Building a superpotential for a harmonic trap with a soft Coulomb centre, one function at a time

In the continuum in three dimensions, H = −½∇² + V(r) (ħ = 1, unit mass), with V(r) = r²/2 − 20/√(1 + r²). Bound the lowest level E with ℓ = 0 and with ℓ = 1 by factorizing H. Errors are relative to the kinetic energy.

Bounds are rounded outwards (lower ones down, upper ones up). Errors come from the printed numbers, unless stated otherwise; those marked "under" are worst cases, rounded up.

For ℓ = 0 and any φ(r), let A = d/dr − 1/r + φ. On reduced radial functions H = ½A†A + L, where L = V + ½(φ′ + 2φ/r − φ²), so E ≥ inf L (Barta), as A†A ≥ 0. If the solution of Au = 0 has a finite norm and energy, it gives the upper bound ⟨L⟩. Maximizing inf L is a convex problem. Of 33 candidate terms, each step adds the one that does best and can be rounded and proved in interval arithmetic, with near ties going to the shorter formula. A few of the others, picked by rank, are compared with it, using unrounded and uncertified optima. The tables give each step's bounds, L at a few radii, and the time to round and prove the lower bound. Errors are measured from the middle of the node count's interval.

1. Alone, r/(4 + r²) leaves an error of 3.0%. Using r e^(−0.25r²) instead would make it 1.2 times as large, and using r/√(1 + r²) instead would make it 2.4 times as large. With φ = 15.18r/(4 + r²), L = 0.5r² − 20/√(1 + r²) + 22.77/(4 + r²) − 130.3962r²/(4 + r²)² ≥ −14.308, tightest at r ≈ 0 and 1.0. Here u = r (4 + r²)^(−7.59).
2. Adding r e^(−4r²) removes 73% of the error. That gain would be 92% as large with r/(0.25 + r²), 81% with a constant and 28% with r. With φ = 14.96r/(4 + r²) + 0.094r e^(−4r²), L = 0.5r² − 20/√(1 + r²) + 22.44/(4 + r²) − 126.8608r²/(4 + r²)² + 0.141e^(−4r²) − 0.376r²e^(−4r²) − 1.40624r²e^(−4r²)/(4 + r²) − 0.004418r²e^(−8r²) ≥ −14.256, tightest at r ≈ 0.34 and 0.82. Here u = r (4 + r²)^(−7.48) exp(0.01175e^(−4r²)).
3. Adding r e^(−0.25r²) removes 68% of the error. That gain would be 52% as large with r, under 1% with √(2 + r) and under 1% with a constant. With φ = 24r/(4 + r²) + 0.11r e^(−4r²) − 2.254r e^(−0.25r²), φ′ = −24(2 + r)(r − 2)/(4 + r²)² + 0.11(1 − 8r²)e^(−4r²) + 1.127(r² − 2)e^(−0.25r²) and L ≥ −14.2428, tightest at r ≈ 0.44 and 1.0.
4. Adding r/√(1 + r²) removes 69% of the error. That gain would be 97% as large with r/(1 + r²). With φ = 24.5r/(4 + r²) + 0.054r e^(−4r²) − 2.81r e^(−0.25r²) + 0.4759r/√(1 + r²), φ′ = −24.5(2 + r)(r − 2)/(4 + r²)² + 0.054(1 − 8r²)e^(−4r²) + 1.405(r² − 2)e^(−0.25r²) + 0.4759/(1 + r²)^(3/2) and L ≥ −14.2385, tightest at r ≈ 0.40 and 0.93.
5. Adding r removes 99% of the error. That gain would be about as large with r e^(−r²). With φ = 4.45r/(4 + r²) − 0.0087r e^(−4r²) − 0.1686r e^(−0.25r²) + 2.09462r/√(1 + r²) + 0.812528r, φ′ = −4.45(2 + r)(r − 2)/(4 + r²)² + 0.0087(8r² − 1)e^(−4r²) + 0.0843(r² − 2)e^(−0.25r²) + 2.09462/(1 + r²)^(3/2) + 0.812528 and L ≥ −14.236608, tightest at r ≈ 0.36 and 0.79.

A validated node count gives −14.23659503 < E < −14.23659502, with a kinetic energy near 2.42.
step | lower | error | upper | error | L(0.1) | L(0.34) | L(0.59) | L(0.91) | L(1) | time
1 | −14.308 | 3.0% | −14.23576 | 0.035% | −14.299 | −14.235 | −14.215 | −14.294 | −14.304 | 30 ms
2 | −14.256 | 0.80% | −14.2349 | 0.070% | −14.250 | −14.255 | −14.252 | −14.252 | −14.238 | 80 ms
3 | −14.2428 | 0.26% | −14.236560 | 0.0014% | −14.2196 | −14.2397 | −14.2391 | −14.2396 | −14.2423 | 0.1 s
4 | −14.2385 | 0.079% | −14.2365924 | 0.00011% | −14.2336 | −14.2382 | −14.2371 | −14.2383 | −14.2379 | 0.4 s
5 | −14.236608 | 0.00054% | −14.236595028 | under 4×10⁻⁷% | −14.236506 | −14.236606 | −14.236593 | −14.236599 | −14.236588 | 0.3 s

Refitting without one term multiplies the final unrounded error by 260 (r/(4 + r²)), 21 (r e^(−4r²)), 3.8 (r e^(−0.25r²)), 200 (r/√(1 + r²)) and 150 (r). At step 4 the dual optimum (uncertified), the lowest-energy distribution that these terms can't rule out, puts probabilities 0.576, 0.420 and 0.004 at r ≈ 0.409, 0.916 and 2.26. Its ⟨r⟩ ≈ 0.629 and ⟨V⟩ ≈ −16.7 compare with the true 0.625 and −16.7.

For ℓ = 1, L = V + ½(φ′ + 4φ/r − φ²).

1. Alone, r/(4 + r²) leaves an error of 3.1%. Using r e^(−0.25r²) instead would make it 1.8 times as large, and using r/√(1 + r²) instead would make it 2.1 times as large. With φ = 14.16r/(4 + r²), L = 0.5r² − 20/√(1 + r²) + 35.4/(4 + r²) − 114.4128r²/(4 + r²)² ≥ −11.16, tightest at r ≈ 0 and 1.1. Here u = r² (4 + r²)^(−7.08).
2. Adding √r removes 37% of the error. That gain would be 102% as large with r e^(−4r²) (a longer formula, which leaves nearly the same error). With φ = 13r/(4 + r²) + 0.17√r, L = 0.3825/√r − 0.01445r + 0.5r² − 20/√(1 + r²) + 32.5/(4 + r²) − 2.21r^(3/2)/(4 + r²) − 97.5r²/(4 + r²)² ≥ −11.12, tightest at r ≈ 0.46 and 0.92. Here u = r² (4 + r²)^(−13/2) exp(−17r^(3/2)/150).
3. Adding r e^(−0.25r²) removes 91% of the error. That gain would be 79% as large with r/√(0.04 + r²). With φ = 23r/(4 + r²) + 0.23√r − 2.5504r e^(−0.25r²), φ′ = −23(2 + r)(r − 2)/(4 + r²)² + 0.115/√r + 1.2752(r² − 2)e^(−0.25r²) and L ≥ −11.0582, tightest at r ≈ 0.57 and 1.1.

A validated node count gives −11.0524536 < E < −11.0524535, with a kinetic energy near 3.48.
step | lower | error | upper | error | L(0.3) | L(0.58) | L(0.87) | L(1.2) | L(2) | time
1 | −11.16 | 3.1% | −11.0462 | 0.18% | −11.07 | −11.02 | −11.10 | −11.14 | −9.67 | 30 ms
2 | −11.12 | 1.9% | −11.041 | 0.33% | −11.085 | −11.113 | −11.119 | −11.056 | −9.515 | 60 ms
3 | −11.0582 | 0.17% | −11.052439 | 0.00042% | −10.9768 | −11.0580 | −11.0550 | −11.0573 | −11.0506 | 0.1 s

At step 2 the dual optimum (uncertified), the lowest-energy distribution that these terms can't rule out, puts probabilities 0.12 and 0.88 at r ≈ 0.379 and 0.966. Its ⟨r⟩ ≈ 0.896 and ⟨V⟩ ≈ −14.5 compare with the true 0.899 and −14.5.

These factorizations alone put the excitation energy between 3.1783 and 3.1842.